Γ₈⊗t₂ Jahn–Teller model with anharmonicity: lowest level of a sector

An electronic quartet is coupled to three degenerate vibrations aᵢ through Hermitian 4×4 matrices with ΓᵢΓₖ + ΓₖΓᵢ = 2δᵢₖ. Their number of quanta, N = Σaᵢ†aᵢ, has no cut-off, and in units of one quantum
H = N + 0.02N(N − 1) + 0.8ΣᵢΓᵢ(aᵢ + aᵢ†).
Enclose the lowest energy E among the states that H connects to a state with no quanta.

Bounds are rounded outwards (lower ones down, upper ones up). Gaps, misses and percentage errors come from the printed numbers.

With A = ΣΓᵢaᵢ, anticommutation gives AA† + A†A = 2N + 3. So repeated A† generates a chain from N = 0, along which A†A takes the values 0, 3, 2, 5, 4, …. In this chain d(n) = ⟨n|H|n⟩ and β(n) = ⟨n−1|H|n⟩², counting sites from 0.
d(2j) = 2j + 0.02(2j)(2j−1) = 0.08j² + 1.96j, β(2j) = 0.64(2j).
d(2j+1) = (2j+1) + 0.02(2j+1)(2j) = 0.08j² + 2.04j + 1, β(2j+1) = 0.64(2j+3).
Thus d = 0, 1, 2.04, 3.12, 4.24, 5.4, 6.6, 7.84, … and β = 0, 1.92, 1.28, 3.2, 2.56, 4.48, 3.84, 5.76, ….

For any weight q > 0, a link can lower the energy by at most qψ(n)² + (β/q)ψ(n−1)², by a completed square. So H ≥ diag R, with R(n) = d(n) − q(n) − β(n+1)/q(n+1) and q(0) = 0. The weights q(2j) = 2j and q(2j+1) = 0.5(2j+3) give
R(2j) = 0.08j² + 1.96j − 2j − 1.28 = 0.08j² − 0.04j − 1.28,
R(2j+1) = 0.08j² + 2.04j + 1 − 0.5(2j+3) − 0.64 = 0.08j² + 1.04j − 1.14.
So R = −1.28, −1.14, −1.24, −0.02, −1.04, … and E ≥ R(0) = −1.28.

Now keep sites 0 to 5 exact. For the tail, q(2j) = 0.64(2j) and q(2j+1) = 0.64(2j+3) give
R(2j) = 0.08j² + 1.96j − 0.64(2j) − 1 = 0.08j² + 0.68j − 1,
R(2j+1) = 0.08j² + 2.04j + 1 − 0.64(2j+3) − 1 = 0.08j² + 0.76j − 1.92.
Beyond site 5, R(n) ≥ R(7) = 1.08 ≥ x = −1.177, so there the pivots of H − x, eliminated inwards by p(n) = d(n) − x − β(n+1)/p(n+1), are at least q(n). From q(6) = 3.84, rounding down:
p(5): 6.577 − 3.84/3.84 → 5.577
p(4): 5.417 − 4.48/5.577 → 4.613
p(3): 4.297 − 2.56/4.613 → 3.742
p(2): 3.217 − 3.2/3.742 → 2.361
p(1): 2.177 − 1.28/2.361 → 1.634
p(0): 1.177 − 1.92/1.634 → 0.001
All are positive, so E ≥ −1.177. The state ψ = (50, −42, 20, −10, 3, −1) has Σψ² = 4774 and Σdψ² = 1764 + 816 + 312 + 38.16 + 5.4 = 2935.56, and the links subtract 2(2100√1.92 + 840√1.28 + 200√3.2 + 30√2.56 + 3√4.48) ≥ 8544.6, so ⟨H⟩ ≤ (2935.56 − 8544.6)/4774 ≤ −1.174.

The coupling lowers the level by S = d(0) − E ≈ 1.18. Each row is a separate certificate, whose pivots keep more digits than the worked ones.
last site kept | lower (pivots) | upper (chain cut there) | gap/S | time
1 | −1.39 | −0.97 | 0.36 | 3 ms
2 | −1.190 | −1.119 | 0.060 | 3 ms
3 | −1.186 | −1.166 | 0.017 | 3 ms
5 | −1.17559 | −1.17530 | 2.5e-4 | 4 ms
6 | −1.175450 | −1.175428 | 1.9e-5 | 3 ms
8 | −1.175441783 | −1.175441690 | 7.9e-8 | 3 ms

The bound −1.28 misses by 8.9% of S, of which 78% is ⟨R⟩ − R(0) and 22% the dropped squares. Uncertified, ⟨N⟩ ≈ 0.614.

Second-order perturbation theory about site 0 gives 0 − 1.92/1 ≈ −1.920, which is too low by 63% of S. Fourth order adds (1.92/1²)(1.92/1 − 1.28/2.04) ≈ 2.482, and the sum, 0.562, is too high by 147% of S.

With the couplings scaled by λ, new round weights, and the miss and S taken from each row's upper bound:
λ | bound from the least R | E | its miss/S
0.25 | −0.1250 | [−0.1118, −0.1117] | 12%
0.5 | −0.4000 | [−0.3869, −0.3868] | 3.4%
1.5 | −2.315 | [−2.169, −2.168] | 6.8%
2 | −3.960 | [−3.355, −3.354] | 18%
3 | −6.660 | [−6.353, −6.352] | 4.8%